Making a bootstrap see the offset charge of a loop of three Josephson junctions

Superconducting islands 1 and 2 and the ground, 0, are joined by the junctions 1–0, 1–2 (area 0.75) and 2–0. A junction of the default area, 1, has capacitance C and Josephson energy 2, in units of e²/2C. H = 4(n − g)ᵀc⁻¹(n − g) + V, where c is the capacitance matrix in units of C, nⱼ = −i ∂/∂φⱼ counts Cooper pairs, with no cut-off, the offset charges are g = (0.5, 0.25), and
  V = −2 cos φ₁ − 2 cos φ₂ − 1.5 cos(φ₁ − φ₂).
Bound the ground energy E₀.

Bounds, including those on the charging energy, ε and the shift, are rounded outwards (lower ones down, upper ones up). Gaps and percentages come from the printed numbers.

Here c = [1.75, −0.75; −0.75, 1.75], so the charging energy at g = 0 is 2.8n₁² + 2.4n₁n₂ + 2.8n₂². With the offsets it is 2.8n₁² + 2.4n₁n₂ + 2.8n₂² − 3.4n₁ − 2.6n₂ + 1.175. With uⱼ = exp(iφⱼ), n − g has the same commutators as n, so squares alone can't prove more than the ground energy at g = 0. But charges are integers, which makes each of these products P nonnegative:
  n₁(n₁ − 1), n₂(n₂ − 1), (n₁ + n₂)(n₁ + n₂ − 1), (n₁ − n₂)(n₁ − n₂ − 1)

Subtracting
  0.1n₁(n₁ − 1)
leaves the charging energy 2.7n₁² + 2.4n₁n₂ + 2.8n₂² − 3.3n₁ − 2.6n₂ + 1.175, which is at least 0.025 for all real n. Its offset can only raise the energy, so E₀ ≥ 0.025 + min ε, where ε is the local energy of any exp F under 2.7n₁² + 2.4n₁n₂ + 2.8n₂² + V. Take
  F = 0.45 cos φ₁ + 0.44 cos φ₂ + 0.33 cos(φ₁ − φ₂)
  ∂₁F = −0.45 sin φ₁ − 0.33 sin(φ₁ − φ₂)
  ∂₂F = −0.44 sin φ₂ + 0.33 sin(φ₁ − φ₂)
  ε = −0.71321 − 1.01732 cos φ₁ − 0.99075 cos φ₂ + 0.273375 cos 2φ₁ + 0.2376 cos(φ₁ + φ₂) − 0.7146 cos(φ₁ − φ₂) + 0.27104 cos 2φ₂ + 0.22275 cos(2φ₁ − φ₂) + 0.23232 cos(φ₁ − 2φ₂) + 0.168795 cos(2φ₁ − 2φ₂)
A sum of squares proves ε ≥ −2.44, so E₀ ≥ −2.415. On the charge states (0, 0), (0, 1), (1, −1), (1, 0), (1, 1),
  H = [1.175, −1, −0.75, −1, 0; −1, 1.375, 0, −0.75, −1; −0.75, 0, 3.575, −1, 0; −1, −0.75, −1, 0.575, −1; 0, −1, 0, −1, 3.175],
and the vector (0.75, 0.68, 0.32, 1, 0.37) gives E₀ ≤ −1.37.

Level L imposes ⟨O†O⟩ ≥ 0 on products of up to L of V's exponentials, or up to L − 1 and one charge, and ⟨O†PO⟩ ≥ 0 on products of up to L − 1. The duals are checked exactly. The gap is the distance to the best upper bound, relative to the shift E₀(g) − E₀(0) ≈ 0.0627.

L | free moments | lower bound without P | with P | gap | seconds
1 | 20 | −2.436 | −2.434 | 8.7 | 0.02
2 | 98 | −2.00817 | −1.94808 | 0.93 | 0.3
3 | 248 | −1.9597 | −1.8963 | 0.11 | 6

A trial state with all |nⱼ| ≤ 15 gives E₀ ≤ −1.8895. At g = 0, the last bound without P and a similar trial state put E₀(0) in [−1.9597, −1.9522], so the shift lies in [0.0559, 0.0702]. At level 2 the heaviest term with P is about 1.2 O†PO, with P = n₁(n₁ − 1) and O ≈ 1 − 0.1u₁ − 0.1u₂⁻¹ − 0.1u₁⁻¹ − 0.1u₁u₂⁻¹ − 0.1u₁⁻¹u₂, rounded to tenths and without any smaller terms.

kept at level 2 (selected cases) | lower bound | part of the full gain
no P | −2.00817 | 0%
only ⟨P⟩ ≥ 0 | −2.00817 | 0%
only single islands' P | −1.94896 | 98.5%
only P = n₁(n₁ − 1) | −1.95678 | 85.5%
only P = n₂(n₂ − 1) | −1.99370 | 24.1%
only P = (n₁ + n₂)(n₁ + n₂ − 1) | −2.00340 | 7.9%
everything | −1.94808 | 100%

The last optimum without P has ⟨n⟩ = g, and its least ⟨P⟩ is ⟨n₁(n₁ − 1)⟩ = 0.054, so ⟨P⟩ ≥ 0 by itself doesn't exclude it.

As the first offset varies, with the products P shifted to follow it:

g₁ | E₀, from level 2 and a trial state
0 | [−1.994, −1.926]
0.2 | [−1.973, −1.905]
0.4 | [−1.946, −1.887]
0.6 | [−1.959, −1.898]
0.8 | [−1.992, −1.922]